Weighted clusters for a Kitaev–Heisenberg-type model on a three-coordinated trigonal net, K = (−1, −1, −1), J = 0.2

Spins 1/2 with Pauli matrices σ = (X, Y, Z) sit on an infinite three-coordinated trigonal net. Its 3D cell has six sites (A1 to A6), and A6(0,0,−1) is A6 shifted by (0,0,−1) cells. Each cell's nine bonds form three symmetry classes:
class 1, K₁ = −1: x-bonds A1–A6, A2–A3, A4–A5 (making dimers)
class 2, K₂ = −1: y-bonds A1–A2, A3–A4, A5–A6(0,0,−1) (making dimers)
class 3, K₃ = −1: z-bonds A1–A2(−1,−1,−1), A3–A4(1,0,0), A5–A6(0,1,−1) (making dimers)
H = Σ K σᵞᵢσᵞⱼ + J Σ σᵢ·σⱼ counts each bond once, with J = 0.2. Here γ is the bond's own axis. Bound the ground-state energy per site, e.

Bounds are rounded outwards (lower ones down, upper ones up). Unless stated otherwise, gaps and percentages come from the printed numbers.

Let k₁, k₂, k₃ be the means of ⟨σᵞσᵞ⟩ over each class and c₁, c₂, c₃ those of ⟨σ·σ⟩ over each class. Then e = −0.5 k₁ − 0.5 k₂ − 0.5 k₃ + 0.1 c₁ + 0.1 c₂ + 0.1 c₃. One bond is diagonal in Bell states, with levels 0.4, 1.2, −0.8, −0.8. Term by term, e ≥ −(3/2) × 0.8 = −1.2000.

Any state bounds e from above. These repeat a unit along the given cell vectors, perhaps with commuting or disjoint gates on top, so that interval arithmetic can evaluate them on the infinite lattice.
optimized unit | repeated by | e ≤
twelve unentangled spins | (1,1,0) (1,0,1) (0,1,1) | −0.6 + 10⁻⁶
twelve spins with 18 commuting gates exp(−iθSᶻSᶻ), one a bond, in local axes | (1,1,0) (1,0,1) (0,1,1) | −0.6853
one 14-site and one 10-site cluster | (2,2,0) (1,0,1) (0,1,1) | −0.6520
one 14-site and one 10-site cluster joined by six 4-site gates | (2,2,0) (1,0,1) (0,1,1) | −0.6888

For Anderson's cluster bound, spread one cell's total couplings, −3 for k₁, −3 for k₂, −3 for k₃, 0.6 for c₁, 0.6 for c₂ and 0.6 for c₃, over the matching terms in a cluster, to make an operator W. Averaged over its symmetry copies, ⟨W⟩ = 6e in the ground state, so e ≥ λ/6 for its lowest eigenvalue λ. The weights can be tuned, and other terms added with weights that cancel over equivalent places, since neither changes that average. These are four of 34 clusters tried with tuned weights, each the best trade-off of bound and simplicity in its size range, except III, picked as a weaker contrast:
I, a class-3 bond with its four neighbours: A1, A2(−1,−1,−1), A6, A3(−1,−1,−1), A2, A1(−1,−1,−1)
II, A1 with its three neighbours and four further sites: A1, A6, A2, A2(−1,−1,−1), A3, A5(0,0,1), A3(−1,−1,−1), A1(−1,−1,−1)
III, a class-2 bond with its four neighbours and two further sites: A1, A2, A3, A6, A1(1,1,1), A2(−1,−1,−1), A1(−1,−1,−1), A2(1,1,1)
IV, A1 with its three neighbours and seven further sites: A1, A6, A2, A2(−1,−1,−1), A3, A5(0,0,1), A3(−1,−1,−1), A5(0,−1,1), A1(−1,−1,−1), A1(1,1,1), A4(1,0,0)

The table has certified lower bounds on e, with the number of free weights in brackets. The gap is from a row's best bound to the best trial state's energy, relative to that energy's magnitude, 0.6888.
cluster | sites | bonds by class | equal weights | tuned weights | added pair terms | added four-site terms | gap | seconds
I | 6 | 2+2+1 | −0.7620 | none free | none free | none free | 11% | 0.1
II | 8 | 3+3+1 | −0.8158 | −0.7535 (8) | −0.7409 (34) | not run | 7.6% | 0.6
III | 8 | 2+3+2 | −0.8371 | −0.7564 (2) | −0.7420 (7) | not run | 7.7% | 0.3
IV | 11 | 3+3+4 | −0.7814 | −0.7285 (14) | −0.7108 (79) | not run | 3.2% | 18
On IV, tuned weights close 57% of the gap from −0.7814 and added pair terms 19%.

Number the sites of II from 1 to 8. Each row's terms share its weight evenly.
for | terms | equal weight | mean in a ground state of that W | tuned weight
k₁ | 1–2 | −1 | 0.318 | −1.54
k₁ | 3–5 | −1 | 0.909 | −0.21
k₁ | 4–7 | −1 | 0.375 | −1.25
k₂ | 1–3 | −1 | 0.318 | −1.54
k₂ | 2–6 | −1 | 0.909 | −0.21
k₂ | 4–8 | −1 | 0.375 | −1.25
k₃ | 1–4 | −3 | 0.798 | −3
c₁ | 1–2 | 0.2 | 0.106 | 0.27
c₁ | 3–5 | 0.2 | 0.829 | 0.02
c₁ | 4–7 | 0.2 | −0.135 | 0.31
c₂ | 1–3 | 0.2 | 0.106 | 0.27
c₂ | 2–6 | 0.2 | 0.829 | 0.02
c₂ | 4–8 | 0.2 | −0.135 | 0.31
c₃ | 1–4 | 0.6 | 0.639 | 0.6
Equal weights let k₂ be 0.318 on 1–3 but 0.909 on the equivalent 2–6. Tuning gives these two terms the weights −1.5 and −0.21, and both means become 0.575 in a mixture of the tuned W's lowest states. With these rounded weights, interval Cholesky factorization proves W ≥ −4.5209, so e ≥ −0.7535.

That optimum still tells apart operators that the lattice makes equivalent. Added terms equalize the sets (a), (b) and (c) in turn, each the best of up to four tried, using six of the 26 further free weights.
set | added terms | mean just before its turn | weight
(a) | Y₁Y₅ | −0.274 | 0.243
(a) | Y₁Y₆ | −0.502 | −0.055
(a) | Y₂Y₃ | −0.495 | −0.119
(a) | Y₇Y₈ | −0.348 | −0.069
(b) | Y₁Y₂ | −0.276 | 0.069
(b) | Y₃Y₅ | −0.576 | −0.112
(b) | Y₄Y₇ | −0.236 | 0.043
(c) | X₂X₈ | 0.092 | −0.065
(c) | X₃X₇ | 0.520 | 0.065
The 14 earlier weights are now −1.977, −0.141, −0.882, −1.764, −0.278, −0.958, −3, 0.422, −0.038, 0.216, 0.376, 0, 0.224, 0.6. With this rounding, W ≥ −4.4779, so e ≥ −0.7464, a gain of 0.0071. With unrounded weights, the three steps bring 26%, 47% and 27% of the gain. The table's −0.7409 comes from a separate certificate, with all 34 free weights tuned to seven decimals.

The best lower bound is the table's entry for IV with added pair terms, whose certificate isn't printed. So −0.7108 ≤ e ≤ −0.6888, which is 0.0888 to 0.1108 below the unentangled state's −0.6. Diagonalizing 12 sites with periods (1,1,0) (1,0,1) (0,1,1) gives an uncertified −0.7012.
uncertified mean | optimum of cluster IV | best trial state | difference × coefficient in e
k₁ | 0.4849 | 0.2885 | 0.0982
k₂ | 0.5215 | 0.8288 | −0.1537
k₃ | 0.5248 | 0.2910 | 0.1169
c₁ | 0.1366 | −0.3328 | −0.0469
c₂ | 0.1977 | 0.8143 | 0.0617
c₃ | 0.2139 | −0.3287 | −0.0543
The last column adds up to 0.0219, which differs from cluster IV's gap of 0.0220 owing to rounding.

Retuning cluster IV, without added terms, at other values of J gives these bounds, beside some of its uncertified means:
J | e ≥ | c₁ | c₂ | c₃
−0.4 | −1.3004 | 0.88 | 0.87 | 0.87
−0.2 | −1.0479 | 0.82 | 0.80 | 0.80
0 | −0.8204 | 0.55 | 0.51 | 0.58
0.4 | −0.7156 | −0.19 | −0.32 | 0.12
0.6 | −0.8181 | −0.54 | −0.89 | −0.34
1 | −1.5833 | −1.53 | −1.52 | −1.46
Used as a trial state at another J, the original ground state has energy e + (0.5 c₁ + 0.5 c₂ + 0.5 c₃)(J − 0.2), which can't be below that row's bound. Since e ≤ −0.6888, J = 0.4 gives 0.5 c₁ + 0.5 c₂ + 0.5 c₃ ≥ (−0.7156 + 0.6888)/0.2 ≥ −0.134 and J = 0 gives 0.5 c₁ + 0.5 c₂ + 0.5 c₃ ≤ (−0.8204 + 0.6888)/(−0.2) ≤ 0.658.